The transverse-field Ising model on a 2×6 grid, at Γ = 2

With Pauli matrices on 12 sites, H = C − Γ Σ Xᵢ and C = Σ J ZᵢZⱼ over 16 bonds:
J = 2 on 1–7, 2–3, 2–8, 4–5, 5–11, 6–12
J = 1 on 1–2, 3–9, 4–10, 5–6, 9–10
J = −1 on 3–4, 7–8, 8–9, 10–11, 11–12
Bound the lowest energy E₀.

Bounds are rounded outwards (lower ones down, upper ones up), and the values g(b) are rounded down before they are summed. Errors come from the printed bounds.

C is least, −14, in 24 configurations, such as {1,3,4,6,8,9,11} down, which frustrates 3–9, 7–8, 10–11, 11–12. So −14 − 12×2 = −38 ≤ E₀ ≤ −24, the energy with every X = 1. Give each site half of its bonds' energy, of size at most ½Σ|J|. Xᵢ anticommutes with that, so E₀ ≥ −6×√(2² + 1.5²) − 4×√(2² + 2²) − 2×√(2² + 2.5²) ≥ −32.717. That ignores frustration. Sharing out only 0.9C, and bounding the rest by C's minimum, E₀ ≥ −0.1×14 − 6×√(2² + 1.35²) − 4×√(2² + 1.8²) − 2×√(2² + 2.25²) ≥ −32.662.

No off-diagonal element is positive, so E₀ ≥ min Hψ/ψ over configurations, for any ψ > 0 (Barta). Take ψ = r^(C/2) with r = 0.805. If flipping site i raises C by 2bᵢ, then Hψ/ψ = Σ g(bᵢ) with g(b) = −b/2 − 2×0.805ᵇ, which is at least −3.177 at b = 5, −2.84 at 4, −2.544 at 3, −2.297 at 2, −2.11 at 1, −2 at 0, −1.985 at −1, −2.087 at −2, −2.334 at −3, −2.763 at −4, −3.417 at −5. The worst configuration at each value of C:
C | configurations | down spins of the worst | Hψ/ψ
−14 | 24 | {1,3,4,6,8,9,11} | 2g(5) + g(4) + 2g(3) + 2g(2) + 4g(1) + g(0) ≥ −29.316
−12 | 88 | {1,3,4,6,8,11} | 2g(5) + 2g(4) + 2g(3) + 2g(1) + 2g(0) + 2g(−1) ≥ −29.312
−10 | 152 | {2,5,7,9,10} | 2g(5) + 2g(4) + g(3) + g(2) + g(1) + g(0) + 4g(−1) ≥ −28.925
−8 | 240 | {1,3,4,8,9,11} | g(5) + g(4) + 2g(3) + 2g(2) + 3g(1) + g(0) + 2g(−3) ≥ −28.697
−6 | 360 | {1,3,4,8,11} | g(5) + 2g(4) + 2g(3) + g(1) + 2g(0) + 2g(−1) + 2g(−3) ≥ −28.693
−4 | 424 | {1,3,4,5,6,8,9,11} | g(5) + g(3) + 2g(2) + 5g(1) + g(0) + g(−4) + g(−5) ≥ −29.045
−2 | 488 | {1,2,3,4,6,8,11} | g(5) + g(4) + g(3) + 3g(1) + 2g(0) + 2g(−1) + g(−4) + g(−5) ≥ −29.041
0 | 544 | {1,3,8,9} | g(5) + g(3) + g(2) + 3g(1) + 2g(0) + g(−1) + g(−3) + g(−4) + g(−5) ≥ −28.847
2 | 488 | {1,3,7,8,9} | g(5) + g(4) + 2g(1) + 2g(0) + 3g(−1) + g(−3) + g(−4) + g(−5) ≥ −28.706
4 | 424 | {1,2,3,6,8,9} | 2g(3) + 4g(1) + g(0) + g(−2) + g(−3) + 2g(−4) + g(−5) ≥ −28.892
6 | 360 | {2,3,7,8,9} | 2g(3) + 2g(1) + 2g(0) + g(−1) + 2g(−3) + 2g(−4) + g(−5) ≥ −28.904
8 | 240 | {4,5,6,7,9,11} | 6g(1) + 2g(−2) + 2g(−4) + 2g(−5) ≥ −29.194
10 | 152 | {1,2,3,8,9} | 4g(1) + g(0) + g(−1) + g(−2) + g(−3) + 2g(−4) + 2g(−5) ≥ −29.206
12 | 88 | {1,2,3,7,8,9} | 2g(1) + 2g(0) + 2g(−1) + 2g(−3) + 2g(−4) + 2g(−5) ≥ −29.218
14 | 24 | {1,2,3,7,8} | g(0) + 4g(−1) + 2g(−2) + 2g(−3) + g(−4) + 2g(−5) ≥ −28.379
So Barta's bound is E₀ ≥ −29.316.

The eigenvector certifies −27.89957 ≤ E₀ ≤ −27.89956. It has mean X ≈ 0.86, and weight ≈ 0.089 on the 24 minima of C. Optimized Barta and Rayleigh bounds, with sizes counted after symmetry, and errors from that upper end relative to the 3.89956 that it gains below −24:
  log ψ ∝ C (1 parameter): −29.296 (36%) and −27.834 (1.7%)
  a weight per bond (9 parameters): −29.112 (31%) and −27.843 (1.5%)
  + ZᵢZⱼ at distance 2 (18 parameters, 0.4 s): −28.361 (12%) and −27.8926 (0.18%)
  + all ZᵢZⱼ (36 parameters, 0.5 s): −28.153 (6.5%) and −27.8977 (0.048%)
  + any function of each bᵢ (40 parameters, 0.7 s): −28.005 (2.7%) and −27.8990 (0.014%)
Minimizing ⟨H⟩ subject only to ⟨O†O⟩ ≥ 0 needs no enumeration. It gives −28.211 (8.0%; 114 moments) with O spanned by 1 and single Paulis, −28.211 (8.0%; 241 moments) with bond ZZ too and −27.911 (0.29%; 1521 moments, 2 s) with all bond strings.

The two simple lower bounds at other fields, each retuned, with wC shared out among the sites and the rest bounded by C's minimum:
Γ | w | anticommutation ≥ | r | Barta ≥ | E₀ ≤
0.25 | 0.1 | −16.34 | 0.521 | −15.02 | −14.50
1 | 0.45 | −23.34 | 0.7032 | −20.09 | −18.66
3 | 1 | −42.36 | 0.8563 | −39.91 | −38.71
10 | 1 | −122.08 | 0.9516 | −121.30 | −120.84